A strict-correlation bound on the ground state of three electrons hopping on 6 sites of a triangular lattice

A finite lattice model has three spin-½ electrons, at most two per site. Along two unit vectors at 60°, the sites are A (1,0), B (2,0), C (1,1), D (2,1), E (0,2), F (2,2):

  A B
   C D
  E   F

The Coulomb pair energy 100/r is rounded to w = 100, 58, 50, 38 at squared distances r² = 1, 3, 4, 7. A pair on one site has w = 150. A trap 5r² around C gives the rounded site energies v = A 5, B 5, C 0, D 5, E 5, F 15. With n_i counting the particles on site i, the Hamiltonian is Ĥ = T + Σ v_i n_i + W, where W is the total repulsion and T hops with amplitude −t = −15 along the bonds AB, AC, BC, BD, CD, CE, DF. E₀ is its lowest eigenvalue.

Bounds are rounded outwards (lower ones down, upper ones up). Gaps come from the printed numbers.

The pair energies are
    A   B   C   D   E   F
A 150 100 100  58  58  38
B     150 100 100  50  50
C         150 100 100  58
D             150  58 100
E                 150  50
F                     150

Upper bounds. Without hopping, the best configuration (list of occupied sites) is AEF, with repulsion 58 + 38 + 50 = 146 and site energy 25, so E₀ ≤ 171. A trial vector from diagonalizing 90 states of least |S_z| gives E₀ ≤ 135.47, with ⟨n⟩ = A 0.53, B 0.40, C 0.24, D 0.19, E 0.80, F 0.84. Gaps are relative to the 35.53 that hopping gains.

Lower bounds. For any potential u, Ĥ = (T + Σ (v_i + u_i) n_i) + (W − Σ u_i n_i). The first part describes free fermions, and is at least the sum of its lowest filled levels, which are rounded down here. The second is classical, and is at least its minimum over the 50 configurations.
1. Take u = 0. The filled levels sum to −2·37.82 − 3.30 = −78.94. The classical minimum is 146, at AEF. So E₀ ≥ 67.06 (gap 193%).
2. Take u = −v, which leaves bare hopping. The filled levels sum to −2·41.31 − 11.60 = −94.22. The classical minimum is 146 + 25 = 171, at AEF. So E₀ ≥ 76.78 (gap 165%).
3. Take the mean field of the trial occupations, Σ_{j≠i} w_ij ⟨n_j⟩ + 75⟨n_i⟩, rounded and shifted: u = (17, 32, 83, 63, 12, 0). The filled levels sum to 2·2.03 + 11.78 = 15.84. The classical minimum is 174 − 92 = 82, at ADE. So E₀ ≥ 97.84 (gap 106%).
4. Maximize over u, which is Kohn–Sham theory with the strictly correlated functional, and round: u = (17, 29, 64, 36, 6, 0). The filled levels sum to −2·4.49 + 8.58 = −0.40. The classical minimum is 196 − 81 = 115, at ACF (tied with ADE, BCF and BEF). So E₀ ≥ 114.60 (gap 59%).

Before u is rounded, mixtures of the free ground states and of the classical minima share one density, A 0.51, B 0.49, C 0.30, D 0.37, E 0.70, F 0.63 (uncertified). The determinant of the filled levels is itself a trial state, with energy at most 161.0. The gap of 20.87 has two sources: the trial vector lies 10.41 above step 4's sum of levels and 10.46 above its classical minimum. Eight of the vector's likeliest configurations are
configuration | repulsion W | Σu | W − Σu above its minimum | probability
AEF | 58 + 38 + 50 = 146 | 23 | 8 | 0.306
BEF | 50 + 50 + 50 = 150 | 35 | 0 | 0.260
ADE | 58 + 58 + 58 = 174 | 59 | 0 | 0.087
ACF | 100 + 38 + 58 = 196 | 81 | 0 | 0.068
CEF | 100 + 58 + 50 = 208 | 70 | 23 | 0.061
BCF | 100 + 50 + 58 = 208 | 93 | 0 | 0.050
BDE | 100 + 50 + 58 = 208 | 71 | 22 | 0.036
ABF | 100 + 38 + 50 = 188 | 46 | 27 | 0.026

Changing the hopping, with u optimized anew and each gap relative to that hopping's gain:
t | E₀ ≥, with u = 0 | E₀ ≥, best u | E₀ ≤ | gap
2 | 143.9 | 169.341 | 169.758 | 34%
5 | 127.4 | 161.43 | 165.07 | 61%
15 | 67.0 | 114.60 | 135.47 | 59%
20 | 36.0 | 86.95 | 113.27 | 46%
50 | −151.7 | −92.28 | −56.75 | 16%
200 | −1093.4 | −1020.43 | −987.79 | 2.8%